Casimir inequalities for a spin-(3/2, ½, ½) Heisenberg strip with three sites, three pentagons and two hexagons per cell

Each cell n ∈ ℤ has spins aₙ, bₙ and cₙ of lengths 3/2, ½ and ½ (ħ = 1), and

H = Σₙ [aₙ·bₙ + cₙ·aₙ₊₂ + aₙ·aₙ₊₁ + bₙ·cₙ + bₙ·cₙ₊₁].

Bound the ground-state energy per cell, e, in exact rationals by adding angular momenta.

Bounds and percentage ranges are rounded outwards (lower ends down, upper ends up), but a fraction's decimal after ≈ is rounded to the nearest. The gap and percentages come from the printed bounds.

Averaged over n, let x = ⟨aₙ·bₙ + cₙ·aₙ₊₂⟩/2, y = ⟨aₙ·aₙ₊₁⟩, z = ⟨bₙ·cₙ⟩ and u = ⟨bₙ·cₙ₊₁⟩, so that e = 2x + y + z + u. A block here is two groups of spins, with one coupling inside each and one between them. The pairs in a group of total length A add up to [A(A + 1) − Σs(s + 1)]/2, and groups of lengths A ≥ B have a scalar product in [−B(A + 1), AB]. A block's lowest level, averaged over its images under the lattice's symmetries, is a linear inequality on the means, and a linear program combines these.

Single bonds give x ≥ −5/4, y ≥ −15/4, z ≥ −3/4 and u ≥ −3/4, so e ≥ −5/2 − 15/4 − 3/4 − 3/4 = −31/4 = −7.75.

Blocks of three spins:
- b₁·(a₁ + c₁) ≥ −½×(2 + 1), so x + z ≥ −3/2 (the last optimum had −2).
- b₁·(a₁ + c₂) ≥ −½×(2 + 1), so x + u ≥ −3/2 (was −2).
- a₂·(a₁ + a₃) ≥ −3/2×(3 + 1), so y ≥ −3 (was −15/4).
Then e = (x + z) + (x + u) + y ≥ −3/2 − 3/2 − 3 = −6. An optimal point is x = −1, y = −3, z = −1/2, u = −1/2.

Blocks of four spins:
- a₂·(a₁ + b₂ + a₃) ≥ −3/2×(7/2 + 1), so x + 2y ≥ −27/4 (was −7).
- b₁·(a₁ + c₁ + c₂) ≥ −½×(5/2 + 1), so x + z + u ≥ −7/4 (was −2).
Then e = (1/2)(x + 2y) + (1/2)(x + z) + (1/2)(x + z + u) + (1/2)(x + u) ≥ −27/8 − 3/4 − 7/8 − 3/4 = −23/4 = −5.75. An optimal point is x = −5/4, y = −11/4, z = −1/4, u = −1/4.

Blocks of five spins:
- a₃·(c₁ + a₂ + b₃ + a₄) ≥ −3/2×(4 + 1), so x + y ≥ −15/4 (was −4).
Then e = (x + y) + (x + z + u) ≥ −15/4 − 7/4 = −11/2 = −5.5. An optimal point is x = −3/4, y = −3, z = −3/4, u = −1/4. Such blocks of six gain nothing in x, y, z and u alone.

Bring in the uncoupled p = ⟨aₙ·cₙ + bₙ·aₙ₊₂⟩/2, q = ⟨bₙ·bₙ₊₁ + cₙ·cₙ₊₁⟩/2 and r = ⟨aₙ·cₙ₊₁ + bₙ·aₙ₊₃⟩/2, which must cancel in the end:
- With a₁ + c₁ + c₂ of length ½, 3/2 or 5/2, 5 b₁·(a₁ + c₁ + c₂) + a₁·c₁ + a₁·c₂ + c₁·c₂ is at least −15/4 − 9/4 = −6, −25/4 − 3/4 = −7 or −35/4 + 7/4 = −7, so 5x + 5z + 5u + p + q + r ≥ −7.
- With a₁ + c₁ of length 1 or 2, 4 b₁·(a₁ + c₁) + a₁·c₁ is at least −4 − 5/4 = −21/4 or −6 + 3/4 = −21/4, so 4x + 4z + p ≥ −21/4.
- With a₁ + c₂ of length 1 or 2, 4 b₁·(a₁ + c₂) + a₁·c₂ is at least −4 − 5/4 = −21/4 or −6 + 3/4 = −21/4, so 4x + 4u + r ≥ −21/4.
- With a₁ + a₂ of length 0, 1, 2 or 3, −4 c₂·(a₁ + a₂) + a₁·a₂ is at least 0 − 15/4 = −15/4, −2 − 11/4 = −19/4, −4 − 3/4 = −19/4 or −6 + 9/4 = −15/4, so y − 4p − 4r ≥ −19/4.
- b₁·b₂ ≤ ½×½, so q ≤ 1/4.
Then e = (75/79)(x + y) + (15/79)(5x + 5z + 5u + p + q + r) + (1/79)(4x + 4z + p) + (1/79)(4x + 4u + r) + (4/79)(y − 4p − 4r) − (15/79)q ≥ −1125/316 − 105/79 − 21/316 − 21/316 − 19/79 − 15/316 = −839/158 ≈ −5.3101. An optimal point is x = −95/79, y = −805/316, z = −17/158, u = −1/4, p = −3/316, q = 1/4, r = 177/316.

All two-group blocks of up to six among nine consecutive spins (ordered a₁, b₁, c₁, a₂, …), with 17 unknowns, give e ≥ −5.0097 from 14 inequalities, a separate certificate that is not printed. The uncoupled p, q and r were picked with hindsight, by trying subsets of the means in this program's certificate.

From above, take products of blocks in which two groups at full length are coupled to their least total spin. The projection theorem gives the moments, and a bond between blocks has their product. Periods of 1, 2 and 3 cells were searched.
- Single spins, repeated every two cells: point a₁, b₂, c₂ up and b₁, c₁, a₂ down. Then x = −3/4, y = −9/4, z = 1/4 and u = −1/4, so e ≤ −15/4 = −3.75.
- Pairs: nothing lower was found.
- Up to five spins, repeated every two cells: couple a₁ + c₂ (spin 2) with b₁ to total spin 3/2, pointing up, so that ⟨a₁·b₁⟩ = −9/8, ⟨b₁·c₂⟩ = −3/8, ⟨aᶻ₁⟩ = 27/20, ⟨cᶻ₂⟩ = 9/20 and ⟨bᶻ₁⟩ = −3/10; likewise a₂ + c₃ with b₂, pointing down. Then x = (−2×9/8 − 2×243/400)/4 = −693/800, y = −729/400, z = 27/200 and u = −3/8, so e ≤ −759/200 = −3.795.

Numerically, locally translation-invariant density matrices on 9 spins certify e ≥ −4.842 (2 s for the best cluster tried), and a matrix-product state of bond dimension 32 certifies e ≤ −4.637 (3 s). The gap between the rational bounds −5.0097 (from all two-group blocks) and −759/200 is 1.21, about 26% of |e| ≈ 4.637. By the numerical bounds, the rational lower bound's own error is 13 to 31% of that gap.

The matrix-product state has x = −0.9406, y = −2.5297, z = 0.1715, u = −0.3979, p = −0.5777, q = −0.1763 and r = 0.5910 (uncertified). Its excess over −839/158, which includes its own error, is the sum of each inequality's slack times its multiplier:

inequality | slack | multiplier | product
x + y ≥ −15/4 | 0.2797 | 75/79 | 0.2655
5x + 5z + 5u + p + q + r ≥ −7 | 1.0020 | 15/79 | 0.1903
4x + 4z + p ≥ −21/4 | 1.5959 | 1/79 | 0.0202
4x + 4u + r ≥ −21/4 | 0.4870 | 1/79 | 0.0062
y − 4p − 4r ≥ −19/4 | 2.1671 | 4/79 | 0.1097
q ≤ 1/4 | 0.4263 | 15/79 | 0.0809

These products, from the rounded means, add up to 0.6728.

With coupling J on the u bonds, e = 2x + y + z + Ju. Leaving out the uncoupled pairs, the inequalities above give:

J | optimal x, y, z, u | e ≥
0 to 1 | −3/4, −3, −3/4, −1/4 | −21/4 − (1/4)J
1 to 4 | −3/4, −3, −1/4, −3/4 | −19/4 − (3/4)J